A moment bootstrap for the spinless t–V model on the rectangular lattice at n = 1/2

Spinless fermions move on an infinite two-dimensional lattice. The bond vectors, in the lattice basis, are of two types:
  α (chains): (1,0), with t = 1, V = −0.5
  β (between chains): (0,1), with t = 0.7, V = −0.35
Each site has four bonds.

  H = Σ_bonds [−t T_ij + V q_i q_j],

with T_ij = c†_i c_j + h.c. and q_i = n_i − ½. There are n = 1/2 fermions per site, and e is the ground-state energy per site. Which families of operators raise the lower bound on e most?

Bounds on e are rounded outwards (lower ones down, upper ones up), and a tiny safety margin can shift even round values. Gaps and percentages come from the rounded bounds.

For any operators O_a, the matrix ⟨O_a† O_b⟩ is positive semidefinite. The expectation values (moments) of a ground state averaged over the symmetries of H, particle–hole included, obey this. So the least energy of all symmetric moments that do, and that have the given density, is a lower bound, which a sum of squares certifies. Sites are named by position, so 10 is the site at (1,0). The equation of motion
  [c(11), H] = −[c(01) + c(21)] − 0.7 [c(10) + c(12)] − 0.5 [q(01) + q(21)] c(11) − 0.35 [q(10) + q(12)] c(11)
suggests which O to try.

Positive density matrices on single bonds, kept throughout, give e ≥ −1.48751. At that optimum the amplitudes g = ⟨c†_i c_j⟩ around a site have Σg² = 4 × 0.500² ≈ 1.000, above Pauli's limit ⟨n⟩(1 − ⟨n⟩) = 0.500 × 0.500 ≈ 0.250. Operators are taken from windows: those of radius 0 to 5, counted in bonds, around the sites 00 10 hold 2, 8, 18, 32, 50 and 72 sites. Taking as O every c_i and c†_i in the largest window gives −0.76105. With windows of radius 0, 1, 2, 3 and 5 this bound is −1.48751, −0.85986, −0.79422, −0.77440 and −0.76105.

Upper bounds come from trial states. Uncorrelated sites, filled at random, have energy 0. A Hartree–Fock state with about equal densities on all sites gives e ≤ −0.67514. Separate strips holding 7/8 of the bonds, in matrix-product states of bond dimension 50, give e ≤ −0.64498. A gap is the distance from a lower bound to −0.67514, relative to the energy 0.67514 gained over the uncorrelated sites.

Each round now tries every remaining family and keeps the best. One-site operators fill the window of radius 4, and the others that of radius 3, which has 49 bonds. Here a pair i, j is a bond; a triple i, j, k is any three connected sites. Adjoints are included. The 6-site ρ is the density matrix of the sites 00 01 10 11 20 21. A ground state also has ⟨[H, O]⟩ = 0, which is tried for number-conserving O of low degree whose equation needs no new moments. Each entry is the rise of the rounded lower bound, in percent of the distance 0.08591 from −0.76105 to the upper bound, and 0 stands for anything under 0.05.
family | new moments at first | round 1 | round 2 | round 3 | round 4
{n_i, c†_i c_j} | 193 | 15.3 | 3.0 | 1.2 | kept
c_i c_j | 73 | 0 | 0 | 0 | 0
q_i c_j | 202 | 62.5 | kept | kept | kept
q_i q_j | 72 | 0 | 0 | 0 | 0
c_i c_j c_k | 223 | 0 | 0 | 0 | 0
6-site ρ | 81 | 27.4 | 3.2 | kept | kept
⟨[H, O]⟩ = 0 | 0 | no equations | no equations | no equations | 0.7
Once {n_i, c†_i c_j} is in, the gain from ⟨[H, O]⟩ = 0 grows from 0% to 0.7%. Most of what 6-site ρ offered in round 1 is also supplied by q_i c_j. Most of what {n_i, c†_i c_j} offered in round 1 is also supplied by q_i c_j.

In the ladder each row adds to those above it. The last columns are some uncertified means at one optimum. Sums and limits use their unrounded values.
added | moments | largest matrix | seconds for this solve alone | lower bound | gap | T_ij on α | q_i q_j on α | T_ij on β | q_i q_j on β | Σg² | Pauli's limit
bonds only | 4 | 2 | <0.1 | −1.48751 | 120% | 1.000 | −0.250 | 1.000 | −0.250 | 1.000 | 0.250
c_i | 43 | 72 | <0.1 | −0.76105 | 13% | 0.555 | −0.028 | 0.252 | 0.124 | 0.186 | 0.250
q_i c_j | 245 | 170 | 0.8 | −0.70732 | 4.8% | 0.511 | −0.029 | 0.289 | 0.024 | 0.172 | 0.250
6-site ρ | 313 | 170 | 0.8 | −0.70456 | 4.4% | 0.516 | −0.036 | 0.286 | 0.017 | 0.174 | 0.250
{n_i, c†_i c_j} | 490 | 170 | 1 | −0.70350 | 4.2% | 0.516 | −0.036 | 0.287 | 0.013 | 0.174 | 0.250
⟨[H, O]⟩ = 0 | 490 | 170 | 1 | −0.70287 | 4.1% | 0.515 | −0.037 | 0.288 | 0.013 | 0.174 | 0.250
all the others at once | 892 | 198 | 3 | −0.70287 | 4.1% | 0.515 | −0.037 | 0.288 | 0.013 | 0.174 | 0.250

From the bound −0.70287 after round 4, leaving out c_i costs 0.08752; q_i c_j costs 0.03221; 6-site ρ costs 0.00190; {n_i, c†_i c_j} costs 0.00169; ⟨[H, O]⟩ = 0 costs 0.00063.

The gap 0.02773 of the best bound splits among the terms of H by the difference of their uncertified means:
term | coefficient per site | mean in the bound | in the best trial state | part of the gap
T_ij on α bonds | −1 | 0.5155 | 0.5345 | −0.0190
q_i q_j on α bonds | −0.5 | −0.0369 | −0.0714 | 0.0173
T_ij on β bonds | −0.7 | 0.2878 | 0.2605 | 0.0191
q_i q_j on β bonds | −0.35 | 0.0126 | −0.0170 | 0.0104
These approximate parts add up to 0.0278.

Result: −0.70287 ≤ e ≤ −0.67514, a gap of 4.1%.